Pairing of 30 active neutrons in orbits of a spherical Nilsson potential: quasi-spin bounds

Above a frozen core, the model keeps seven levels (0g7/2, 2s1/2, 1d3/2, 0h11/2, 1f7/2, 0h9/2, 2p3/2) at ε = 0, 1, 1.4, 2.5, 6.5, 7.8, 9.1 MeV, with room for 4, 1, 2, 6, 4, 5, 2 time-reversed pairs. Of the 30 neutrons, one in 0h11/2 and one in 0h9/2 stay unpaired (seniority 2), and their fixed energy 10.3 is left out. With p_j pairs in level j, and S₊ = Σ S_j₊ creating a pair in any state,
H = 2 p₂ + 2.8 p₃ + 5 p₄ + 13 p₅ + 15.6 p₆ + 18.2 p₇ − G S₊S₋, G = 1 MeV.
Bound the lowest energy E in this sector.

Bounds are rounded outwards (lower ones down, upper ones up), and the terms that go into them to the safe side. Gaps come from the printed numbers, unless stated otherwise.

Blocking leaves Ω = 4, 1, 2, 5, 4, 4, 2 places for 14 pairs. The levels are quasi-spins 2, 1/2, 1, 5/2, 2, 2, 1, with S_j₊S_j₋ = p_j(Ω_j − p_j + 1). The Fermi sea p = (4, 1, 2, 5, 2, 0, 0) gives E ≤ 58.6 − 1·(4·1 + 1·1 + 2·1 + 5·1 + 2·3) = 40.6. The total quasi-spin is ≤ 11, so its Casimir gives S₊S₋ ≤ 14·9 = 126 and E ≥ 58.6 − 1·126 = −67.4. The state φ that attains 126 fills each level to 7/11, and has energy (7/11)·183.4 − 126 ≤ −9.2.

Schur complement. The state φ draws 14 of 22 places without replacement, so its energy variance is (14·8/21)·[2456.6/22 − (183.4/22)²] ≤ 224.9. Orthogonal to φ the quasi-spin is ≤ 10, so S₊S₋ ≤ 13·8 and H ≥ 58.6 − 1·104 = −45.4. With φ's energy rounded down, the lower root of (−9.3 − E)(−45.4 − E) = 224.9 gives E ≥ −50.9.

Pair vibrations (RPA). Close the lowest four levels, with twelve pairs and energy 32.6. Let b = S_j₋/√Ω_j above and S_j₊/√Ω_j below. Then b†b is at most the number of excitations and [b, b†] ≤ 1, so Bogoliubov's sum of squares for true bosons, if stable, still bounds H from below. Give the bosons the coupling 0.24, and bound the other 0.76 of G by the Casimir. The modes solve
4/z + 1/(z − 2) + 2/(z − 2.8) + 5/(z − 5) + 4/(13 − z) + 4/(15.6 − z) + 2/(18.2 − z) = 1/0.24.
At z = 10.2 the left side is at most 0.3922 + 0.1220 + 0.2703 + 0.9616 + 1.4286 + 0.7408 + 0.2500 < 1/0.24, so this chemical potential is stable, and the roots below that are ≤ 0.64, 2.16, 3.28 and 8.18. Their shifts from the closed levels give the zero-point energy, and the two extra pairs count at the chemical potential, so E ≥ 32.6 + 2·10.2 − (0.64 − 0) − (2.16 − 2) − (3.28 − 2.8) − (8.18 − 5) − 0.76·126 ≥ −47.3.

Two-level pieces. Write H as a sum of six pieces, each with one step of the spectrum and a share of G, so that E is at least the sum of their minima. With q pairs above level k, a piece is tridiagonal in q, for two quasi-spins that Perron–Frobenius makes maximal.
k | piece | quasi-spins | q | lowest ≥
1 | 2 q − 0.06 S₊S₋ | 2, 9 | 10 to 14 | 13.77
2 | 0.8 q − 0.03 S₊S₋ | 5/2, 17/2 | 9 to 14 | 4.19
3 | 2.2 q − 0.12 S₊S₋ | 7/2, 15/2 | 7 to 14 | 4.01
4 | 8 q − 0.55 S₊S₋ | 6, 5 | 2 to 10 | −25.46
5 | 2.6 q − 0.16 S₊S₋ | 8, 3 | 0 to 6 | −12.42
6 | 2.6 q − 0.08 S₊S₋ | 10, 1 | 0 to 2 | −8.40
Piece 1 has diagonal (14.36, 16.36, 18.6, 21.08, 23.8) and off-diagonal −0.06·(√352, √504, √468, √280). Shifted by −13.77, its pivots are 0.590, 0.442, 0.727, 4.99, 9.8 > 0.
Piece 2 has diagonal (4.62, 5.36, 6.22, 7.2, 8.3, 9.52) and off-diagonal −0.03·(20, √616, √648, √520, √280). Shifted by −4.19, its pivots are 0.430, 0.333, 0.364, 1.41, 3.78, 5.3 > 0.
Piece 6 has diagonal (−7.84, −5.88, −3.6) and off-diagonal −0.08·(14, √208). Shifted by 8.40, its pivots are 0.560, 0.280, 0.046 > 0.
Summing all six, E ≥ −24.31.

Barta. No off-diagonal element of H is positive, so E is at least the least local energy Hψ/ψ of any ψ > 0. With the amplitude Π x_j^p_j on each placement of the 14 pairs, Hψ/ψ = Σ 2ε_j p_j − G[14 + (Σ p_j/x_j)(Σ (Ω_j − p_j) x_j)]. For x = 1, 0.93, 0.91, 0.84, 0.6, 0.51, 0.44, the five lowest of the 1,098 fillings p and the highest are
(0, 0, 0, 4, 4, 4, 2): 170.8 − 1·(14 + 23.818·7.59) ≥ −23.98
(0, 1, 0, 3, 4, 4, 2): 167.8 − 1·(14 + 23.702·7.5) ≥ −23.97
(4, 1, 2, 5, 0, 2, 0): 63.8 − 1·(14 + 17.148·4.3) ≥ −23.94
(4, 1, 2, 5, 0, 0, 2): 69 − 1·(14 + 17.771·4.44) ≥ −23.91
(4, 1, 2, 5, 0, 1, 1): 66.4 − 1·(14 + 17.459·4.37) ≥ −23.90
(0, 1, 2, 5, 4, 2, 0): 115.8 − 1·(14 + 19.814·5.9) ≥ −15.11
So E ≥ −23.98.

The projected BCS state (S₁₊ + 0.92 S₂₊ + 0.89 S₃₊ + 0.81 S₄₊ + 0.56 S₅₊ + 0.49 S₆₊ + 0.43 S₇₊)¹⁴|blocked⟩/14! has a squared norm of about 23.3, the t¹⁴ coefficient of (1 + t)⁴ (1 + 0.8464 t) (1 + 0.7921 t)² (1 + 0.6561 t)⁵ (1 + 0.3136 t)⁴ (1 + 0.2401 t)⁴ (1 + 0.1849 t)². It has ⟨p⟩ ≈ 3.21, 0.772, 1.52, 3.61, 2.18, 1.90, 0.813 and, from unrounded values, Σ 2ε_j⟨p_j⟩ ≤ 96.5997 and ⟨S₊S₋⟩ ≥ 116.0816, so E ≤ 96.5997 − 1·116.0816 ≤ −19.481. Barta's least and greatest local energies Hψ/ψ for a converged ψ > 0 (1,098 components, 60 ms) give −19.493 ≤ E ≤ −19.492, with ⟨p⟩ ≈ 3.21, 0.774, 1.52, 3.62, 2.17, 1.89, 0.815. That upper bound is a gain of 60.092 MeV on the sea, of which this projected state misses 0.018%.

The column G = 1 gives the gap from each lower bound above to −19.492, as a share of that gain. The other two use their own gains, and retuned, unrounded bounds.
method | G = 0.25 | G = 1 | G = 4 | time
Casimir | 863% | 80% | 15% | <1 ms
Schur | 809% | 52% | 0.97% | 1 ms
bosons | 143% | 46% | 9.4% | 0.2 s
two-level pieces | 125% | 8.0% | 0.36% | 0.2 s
Barta | 122% | 7.5% | 0.31% | 50 ms